Rabi model with a Stark term: lowest level of a sector

A doublet (σz = ±1, σ₊ = σ₋† = |↑⟩⟨↓|) couples to an untruncated oscillator a. In units of a's quantum,
H = a†a + 0.5σz + 0.1σz a†a + 0.2(a + a†)(σ₊ + σ₋).
Enclose the lowest energy E among the states that H connects to |0,↓⟩ (no quanta).

Bounds are rounded outwards (lower ones down, upper ones up). Gaps, misses and percentage errors come from the printed numbers.

aσ₊ annihilates |0,↓⟩, and a†σ₊ and a†σ₋ alternately generate |0,↓⟩, |1,↑⟩, |2,↓⟩, |3,↑⟩, |4,↓⟩, …. In this chain d(n) = ⟨n|H|n⟩ and β(n) = ⟨n−1|H|n⟩², counting sites from 0.
|2j,↓⟩: d(2j) = 2j − 0.5 − 0.1(2j) = 1.8j − 0.5, β(2j) = 0.04(2j).
|2j+1,↑⟩: d(2j+1) = (2j+1) + 0.5 + 0.1(2j+1) = 2.2j + 1.6, β(2j+1) = 0.04(2j+1).
Thus d = −0.5, 1.6, 1.3, 3.8, 3.1, 6, 4.9, 8.2, … and β = 0, 0.04, 0.08, 0.12, 0.16, 0.2, 0.24, 0.28, ….

For any weight q > 0, a link can lower the energy by at most qψ(n)² + (β/q)ψ(n−1)², by a completed square. So H ≥ diag R, with R(n) = d(n) − q(n) − β(n+1)/q(n+1) and q(0) = 0. The weights q(2j) = 0.1(2j) and q(2j+1) = 2j+1 give
R(2j) = 1.8j − 0.5 − 0.1(2j) − 0.04 = 1.6j − 0.54,
R(2j+1) = 2.2j + 1.6 − (2j+1) − 0.4 = 0.2j + 0.2.
So R = −0.54, 0.2, 1.06, 0.4, 2.66, … and E ≥ R(0) = −0.54.

Now keep sites 0 to 3 exact. For the tail, q(2j) = 0.8(2j) and q(2j+1) = 0.8(2j+1) give
R(2j) = 1.8j − 0.5 − 0.8(2j) − 0.05 = 0.2j − 0.55,
R(2j+1) = 2.2j + 1.6 − 0.8(2j+1) − 0.05 = 0.6j + 0.75.
Beyond site 3, R(n) ≥ R(4) = −0.15 ≥ x = −0.5194, so there the pivots of H − x, eliminated inwards by p(n) = d(n) − x − β(n+1)/p(n+1), are at least q(n). From q(4) = 3.2, rounding down:
p(3): 4.3194 − 0.16/3.2 → 4.2694
p(2): 1.8194 − 0.12/4.2694 → 1.7912
p(1): 2.1194 − 0.08/1.7912 → 2.0747
p(0): 0.0194 − 0.04/2.0747 → 0.0001
All are positive, so E ≥ −0.5194. The state ψ = (50, −5, 1) has Σψ² = 2526 and Σdψ² = −1250 + 40 + 1.3 = −1208.7, and the links subtract 2(250√0.04 + 5√0.08) ≥ 102.82, so ⟨H⟩ ≤ (−1208.7 − 102.82)/2526 ≤ −0.5192.

The coupling lowers the level by S = d(0) − E ≈ 0.0193. Each row is a separate certificate, whose pivots keep more digits than the worked ones.
last site kept | lower (pivots) | upper (chain cut there) | gap/S | time
1 | −0.51933 | −0.51887 | 0.024 | 3 ms
2 | −0.519286 | −0.519274 | 6.2e-4 | 3 ms
3 | −0.519280666 | −0.519280590 | 3.9e-6 | 3 ms

The bound −0.54 misses by 107% of S, of which 35% is ⟨R⟩ − R(0) and 65% the dropped squares. Uncertified, ⟨a†a⟩ ≈ 0.00967 and ⟨σz⟩ ≈ −0.982.

Second-order perturbation theory about site 0 gives −0.5 − 0.04/2.1 ≈ −0.51904762, which is too high by 1.2% of S. Fourth order adds (0.04/2.1²)(0.04/2.1 − 0.08/1.8) ≈ −0.00023036, and the sum, −0.51927798, is too high by 0.014% of S. Without the odd links (rotating-wave approximation) the lowest level is the unpaired |0,↓⟩, at −0.5, which is too high by 100% of S.

With the couplings scaled by λ, new round weights, and the miss and S taken from each row's upper bound:
λ | bound from the least R | E | its miss/S
0.25 | −0.50250 | [−0.50120, −0.50119] | 110%
0.5 | −0.51000 | [−0.50478, −0.50477] | 110%
1.5 | −0.5900 | [−0.5441, −0.5440] | 105%
2 | −0.6600 | [−0.5801, −0.5800] | 100%
3 | −0.860 | [−0.692, −0.691] | 88%